Choosing moments to bound the energy of the cyclopentadienyl radical in the extended Hubbard model

The molecule is C₅H₅, with the SMILES [CH]1C=CC=C1. Its five carbons, numbered in that order, have one π orbital each, and the five bonds are 1–2–3–4–5 and 1–5. The Hamiltonian is H = −t Σ hᵢⱼ + U Σ nᵢ↑nᵢ↓ + V Σ (nᵢ − 1)(nⱼ − 1), where hᵢⱼ = Σσ (c†ᵢσ cⱼσ + h.c.) hops along a bond. Here t = 1, U = 4 and V = 1 on the bonds, so energies are in units of t.

E₀ is the lowest energy of this finite lattice model with five π electrons. Which of 11 families of constraints raise a lower bound on it most cheaply?

Bounds are rounded outwards (lower ones down, upper ones up). Unless stated otherwise, gaps and percentages come from the printed numbers.

The Hückel levels are −2, −0.618 (twice) and 1.618 (twice), so five free electrons leave an open shell, with three in the two orbitals at −0.618, at a total of −5.85. With the interaction, the best determinant found gives E₀ ≤ −2.499, and a numerical eigenvector of spin 1/2 over 100 determinants gives E₀ ≤ −3.075. Their difference, 0.576, serves as the correlation energy.

A ground state chosen with total Sᶻ = ½ makes the matrix ⟨A†B⟩ positive semidefinite for A, B in any list of operators, and has ⟨A†(Σnᵢ − 5)⟩ = ⟨A†(Sᶻ − ½)⟩ = 0, so the least ⟨H⟩ under these conditions is a lower bound. The first list has 1, cᵢσ, nᵢ, nᵢ↑nᵢ↓, cᵢ↑cᵢ↓, the spins Sᵢ and their adjoints. Operators that lead to an impossible sector are set to annihilate the state. Averaging over the 10 permutations of the atoms that preserve H leaves 23 unknown moments, and the bound is −5.855, which up to rounding is no better than dropping the interaction. No state has the optimal moments found. They make atom 1 empty, single and double with probabilities p₀ = 0.000, p₁ = 1.000 and p₂ = 0.000, for which Cauchy–Schwarz limits √(⟨h₁₂⟩² + ⟨h₁₅⟩²) to √(8p₁)(√p₀ + √p₂) = 0.00, yet they have √(1.171² + 1.171²) = 1.66.

At atom 1 the equations of motion are
  [c₁↑, H] = −c₂↑ − c₅↑ + 4n₁↓c₁↑ + φc₁↑,
  [n₁↓c₁↑, H] = 4n₁↓c₁↑ + φn₁↓c₁↑ − (n₁↓c₂↑ − S⁻₁c₂↓ + c†₂↓c₁↑c₁↓) − (n₁↓c₅↑ − S⁻₁c₅↓ + c†₅↓c₁↑c₁↓),
where φ = (n₂ − 1) + (n₅ − 1) is the potential of the other atoms.
They suggest some of these 11 candidates, each taken together with adjoints, spin-rotated images and i ↔ j:
- Hubbard operators: nᵢ↓cᵢ↑ on the 5 atoms
- bond hops: c†ᵢσ cⱼσ′ on the 5 bonds
- bond pairs: cᵢσ cⱼσ′ on the 5 bonds
- spin-dressed electrons: Sᶻᵢcⱼ↑ + S⁻ᵢcⱼ↓ on the 5 bonds
- charge-dressed electrons: nᵢcⱼ↑ on the 5 bonds
- spin-3/2 operators: S⁺ᵢcⱼ↓ on the 5 bonds
- spin-dressed Hubbard operators: Sᶻᵢ(nⱼ↓ − ½)cⱼ↑ + S⁻ᵢ(nⱼ↑ − ½)cⱼ↓ on the 5 bonds
- distant pair dressings: c†ₖ↓cᵢ↑cᵢ↓ on the 5 pairs i, k two bonds apart
- distant pairs: cᵢσ cₖσ′ on the 5 pairs i, k two bonds apart
- three-site density matrices: ρ ⪰ 0 on the 5 connected triples
- four-site density matrices: ρ ⪰ 0 on the 5 connected sets of four

Each round tries every candidate left. The table gives the share of the remaining gap that it closes, and in brackets the moments that it adds. Of those that close at least 2% and a third of the round's largest share, the best per added moment is kept. A row ends when its family is kept. We stop after four rounds. Figures for sets whose bounds aren't printed use unrounded values.

candidate | round 1 | round 2 | round 3 | round 4
Hubbard operators | 68% (8)
bond hops | 80% (32) | 43% (30) | 3% (26) | 13% (16)
bond pairs | 63% (15) | 0.4% (13) | 1% (11) | 8% (6)
spin-dressed electrons | 0% (23) | 23% (25) | 31% (34) | 39% (18)
charge-dressed electrons | 59% (22) | 48% (24)
spin-3/2 operators | 0% (34) | 2% (36) | 4% (45) | 13% (24)
spin-dressed Hubbard operators | 0% (26) | 4% (25) | 24% (40) | 19% (18)
distant pair dressings | 5% (19) | 9% (23) | 16% (33) | 12% (26)
distant pairs | 8% (15) | 0% (13) | 0% (13) | 16% (12)
three-site density matrices | 82% (104) | 62% (96) | 35% (82)
four-site density matrices | 99% (1159) | 99% (1151) | 99.8% (1127) | 99.7% (1045)

round | added | moments | largest block | seconds for the kept set | E₀ ≥ | gap/correlation energy
1 | Hubbard operators | 31 | 8 | 0.1 | −3.955 | 153%
2 | charge-dressed electrons | 55 | 11 | 0.1 | −3.532 | 79%
3 | three-site density matrices | 137 | 11 | 0.3 | −3.374 | 52%
4 | spin-dressed electrons | 155 | 16 | 0.3 | −3.256 | 31%

The spin-dressed electrons work together with the Hubbard operators: they raise the bound by under 0.001 in round 1, but by 0.204 in round 2. Once the Hubbard operators are in, the gain from three-site density matrices falls from 2.271 to 0.548. Leaving one family out of the final set multiplies its gap by 1.50 (Hubbard operators), 1.24 (charge-dressed electrons), 1.73 (three-site density matrices) and 1.65 (spin-dressed electrons).

Here are some uncertified moments of the optima found, beside the symmetry-averaged trial state's. Spin correlations are left out where the energy needn't fix them yet.

moment | round 1 | round 2 | round 4 | trial state
⟨n₁↑n₁↓⟩ | 0.117 | 0.107 | 0.113 | 0.119
⟨h₁₂⟩ | 1.068 | 1.016 | 0.989 | 0.978
⟨S₁·S₂⟩ | – | – | −0.277 | −0.247

With the multipliers checked in interval arithmetic, the families kept give −3.256 ≤ E₀ ≤ −3.075. For other values of V, here is the bracket with the first list and Hubbard operators, and the share of it that one more family closes.

V | 0 | 0.5 | 2 | 4
E₀ ≤ | −2.600 | −2.818 | −3.789 | −7.279
E₀ ≥ | −3.141 | −3.517 | −5.064 | −9.714
bond hops | 3% | 27% | 62% | 59%
bond pairs | 0% | 1% | 0% | 8%
spin-dressed electrons | 50% | 36% | 2% | 2%
charge-dressed electrons | 13% | 35% | 61% | 65%
spin-3/2 operators | 5% | 4% | 0.3% | 0.1%
spin-dressed Hubbard operators | 17% | 9% | <0.1% | 0.5%
distant pair dressings | 3% | 8% | 3% | 9%
distant pairs | 0% | 0% | 0% | 0%
three-site density matrices | 47% | 56% | 61% | 76%
four-site density matrices | 99.8% | 99.6% | 98% | 99.9%